Whole electrons as constraints: quartet B₂⁻ as its bond stretches, (7e, 8o)

The bond length is set to r = 1.64, 3.3, 4.1 and 5.2 Å. At each point H is the Coulomb Hamiltonian of 7 electrons in the 8 active orbitals of a ⁴B₁g CASSCF/STO-3G solution, with 2 inner orbitals (1 ag, 1 b₁u) kept full. This finite model is defined by its integrals in double precision, and its lower bounds say nothing about the continuum.

The active orbitals are rotated to diagonalize their Löwdin population on one side of the bond, A (B1), assigned to A if that exceeds ½, and made natural within each side. At 5.2 Å, A has orbitals 1, 2, 3 and 4 of these (D2h labels; each is a mixture of the two symmetries shown):
1 (ag/b₁u): B1 2sσ
2 (b₂g/b₃u): B1 2pπ
3 (b₃g/b₂u): B1 2pπ
4 (ag/b₁u): B1 2pσ
5 (ag/b₁u): B2 2sσ
6 (b₂g/b₃u): B2 2pπ
7 (b₃g/b₂u): B2 2pπ
8 (ag/b₁u): B2 2pσ

E(r) is H's lowest quartet eigenvalue, in millihartree (mEh) from −48.333 hartree, and the stretching energy is E(5.2 Å) − E(1.64 Å). Do the density-matrix lower bounds share out fractions of an electron, and what does it buy to forbid that?

Energy bounds are rounded outwards (lower ones down, upper ones up). The gaps and percentages that follow come from the printed numbers.

⟨H⟩ is linear in the one- and two-electron density matrices (the moments), so its minimum under conditions that every state obeys is a lower bound, here certified in interval arithmetic. The minimizing moments are called the optimum. With annihilators a, occupations n = a†a and their total N, ⟨B†B⟩ ≥ 0 for any linear combination B of monomials aa (D), a†a† (Q) or a†a (G). For aaa (T1) or a†aa (T2), the three-electron terms cancel in ⟨B†B + BB†⟩ ≥ 0. T2′ is ⟨B†B + CC†⟩ ≥ 0, where C is of type a†aa and B adds single annihilators to it. The moments are averaged over the quartet (Ψ's below, too), and obey the sum rules ⟨S²⟩ = 15/4 and ⟨X(N − 7)⟩ = 0 for X = 1 or a†a.

A count K, meaning a sum of occupations with integer coefficients, has integer eigenvalues, so ⟨(K − j)(K − j − 1)⟩ ≥ 0 for every whole j. This cut is linear in the moments. It says that if ⟨K⟩ has the fractional part f, then K's variance is at least f(1 − f), where G only asks for 0.

Full CI gives a numerically exact trial state Ψ, and a stretching energy of 264.29 mEh. Each lower bound below is followed by its gap to the trial energy, as a share of that. N_A counts the active electrons on A, and is listed by its mean and variance (rounded and uncertified). A ! marks a variance that no state could have.
r | E ≤ | N_A in Ψ | E ≥ by DQG | its N_A | E ≥ by DQG+T1+T2′ | its N_A
1.64 Å | 0.13 | 3.500, 0.592 | −71.9 (27%) | 3.500, 0.455 | −14.09 (5.4%) | 3.500, 0.544
3.3 Å | 222.65 | 3.500, 0.253 | 119.3 (39%) | 3.500, 0.040 ! | 164.2 (22%) | 3.500, 0.029 !
4.1 Å | 254.25 | 3.500, 0.250 | 123.7 (49%) | 3.500, 0.004 ! | 163.6 (34%) | 3.500, 0.002 !
5.2 Å | 264.42 | 3.500, 0.250 | 118.1 (55%) | 3.500, 0.002 ! | 158.0 (40%) | 3.500, 0.001 !
So at 5.2 Å, DQG and DQG+T1+T2′ share the charge between the sides as no state or mixture of states could.

At 5.2 Å, Ψ has the leading weights |20102101⟩ 0.228, |21002011⟩ 0.228, |20112100⟩ 0.228, |21012010⟩ 0.228 (digits are occupations), and the mean occupations 1.91, 0.53, 0.53, 0.53, 1.91, 0.53, 0.53, 0.53. The DQG optimum has 1.74, 0.60, 0.60, 0.56, 1.74, 0.60, 0.60, 0.56. Another quartet lies within 1 mEh of Ψ, so a difference in occupations need not be an error. A search over coefficients 0 and ±1 now adds, at first one at a time, cuts that are violated by over 0.001 (n with no arrow counts both spins). Each line describes the optimum under the cuts above it, only the first few are shown, and a sum marked ≈ was taken before rounding. From DQG, each line's cut is the best of up to six tried, except an opening one for N_A.

From DQG, where E ≥ 118.1:
K = N_A = n₁ + n₂ + n₃ + n₄ has the mean 1.742 + 0.600 + 0.600 + 0.557 ≈ 3.500 and, from its terms' variances and covariances, the variance 0.435 + 0.283 + 0.283 + 0.296 + 2(−0.150 − 0.150 − 0.159 − 0.068 − 0.061 − 0.061) ≈ 0.002, below 0.500×0.500 = 0.250 (in Ψ, 3.500 and 0.250). Imposing ⟨(K − 3)(K − 4)⟩ ≥ 0 gives E ≥ 209.2, with 62% of the gap closed.
K = n₁ + n₄ + n₆ + n₇ has the mean 3.500 and the variance 0.073, below 0.500×0.500 = 0.250 (in Ψ, 3.500 and 0.486). Imposing ⟨(K − 3)(K − 4)⟩ ≥ 0 gains next to nothing.

From DQG+T1+T2′, where E ≥ 158.0:
K = N_A = n₁ + n₂ + n₃ + n₄ has the mean 3.500 and the variance 0.001, below 0.500×0.500 = 0.250 (in Ψ, 3.500 and 0.250). Imposing ⟨(K − 3)(K − 4)⟩ ≥ 0 gives E ≥ 251.30, with 88% of the gap closed.

At 3.3 Å, the orbitals are 1 [B1 2sσ, ag/b₁u], 2 [B1 2pσ, ag/b₁u], 3 [B1 2pπ, b₂g/b₃u], 4 [B1 2pπ, b₃g/b₂u], 5 [B2 2sσ, ag/b₁u], 6 [B2 2pσ, ag/b₁u], 7 [B2 2pπ, b₂g/b₃u] and 8 [B2 2pπ, b₃g/b₂u], with the first 4 on A. Ψ has the leading weights |21012010⟩ 0.212, |20012110⟩ 0.212, |21102001⟩ 0.212, |20102101⟩ 0.212, and the mean occupations 1.90, 0.54, 0.53, 0.53, 1.90, 0.54, 0.53, 0.53. The DQG optimum has 1.73, 0.61, 0.58, 0.58, 1.73, 0.61, 0.58, 0.58.

From DQG, where E ≥ 119.3:
K = N_A = n₁ + n₂ + n₃ + n₄ has the mean 1.728 + 0.607 + 0.583 + 0.583 ≈ 3.500 and, from its terms' variances and covariances, the variance 0.443 + 0.285 + 0.290 + 0.290 + 2(−0.135 − 0.164 − 0.164 − 0.060 − 0.060 − 0.050) ≈ 0.040, below 0.500×0.500 = 0.250 (in Ψ, 3.500 and 0.253). Imposing ⟨(K − 3)(K − 4)⟩ ≥ 0 gives E ≥ 164.0, with 43% of the gap closed.
K = n₁↑ + n₃↓ − n₁↓ has the mean 0.289 and the variance 0.183, below 0.289×0.711 = 0.205 (in Ψ, 0.265 and 0.208). Imposing ⟨K(K − 1)⟩ ≥ 0 gives E ≥ 164.6, with 44% of the gap closed so far.
K = n₅↑ + n₇↓ − n₅↓ has the mean 0.291 and the variance 0.184, below 0.291×0.709 = 0.206 (in Ψ, 0.265 and 0.208). Imposing ⟨K(K − 1)⟩ ≥ 0 gives E ≥ 165.2, with 44% of the gap closed so far.

From DQG+T1+T2′, where E ≥ 164.2:
K = N_A = n₁ + n₂ + n₃ + n₄ has the mean 3.500 and the variance 0.029, below 0.500×0.500 = 0.250 (in Ψ, 3.500 and 0.253). Imposing ⟨(K − 3)(K − 4)⟩ ≥ 0 gives E ≥ 207.80, with 75% of the gap closed.

The lower bounds after up to 47 such cuts each (at most 12 a round), with the share of each gap that the cut for N_A alone closes, and that all of them close (– if the search found none violated by over 0.001 at the start, or there was no gap):
r | DQG and cuts | N_A alone | all cuts | DQG+T1+T2′ and cuts | N_A alone | all cuts
1.64 Å | −71.6 (27%) | – | 0.4% | −13.97 (5.3%) | – | 0.8%
3.3 Å | 165.9 (21%) | 43% (E ≥ 164.0) | 45% | 207.80 (5.6%) | 75% (E ≥ 207.80) | 75%
4.1 Å | 209.6 (17%) | 59% (E ≥ 200.2) | 66% | 242.88 (4.3%) | 87% (E ≥ 242.88) | 87%
5.2 Å | 222.9 (16%) | 62% (E ≥ 209.2) | 72% | 251.30 (5.0%) | 88% (E ≥ 251.30) | 88%

At 5.2 Å, DQG with cuts (8.1 s, the whole search included) is tighter than DQG+T1+T2′ without (2.2 s). In this orbital space the stretching energy is at least 118.1 − 0.13 = 117.97 mEh by DQG, and at least 251.30 − 0.13 = 251.17 by DQG+T1+T2′ and cuts.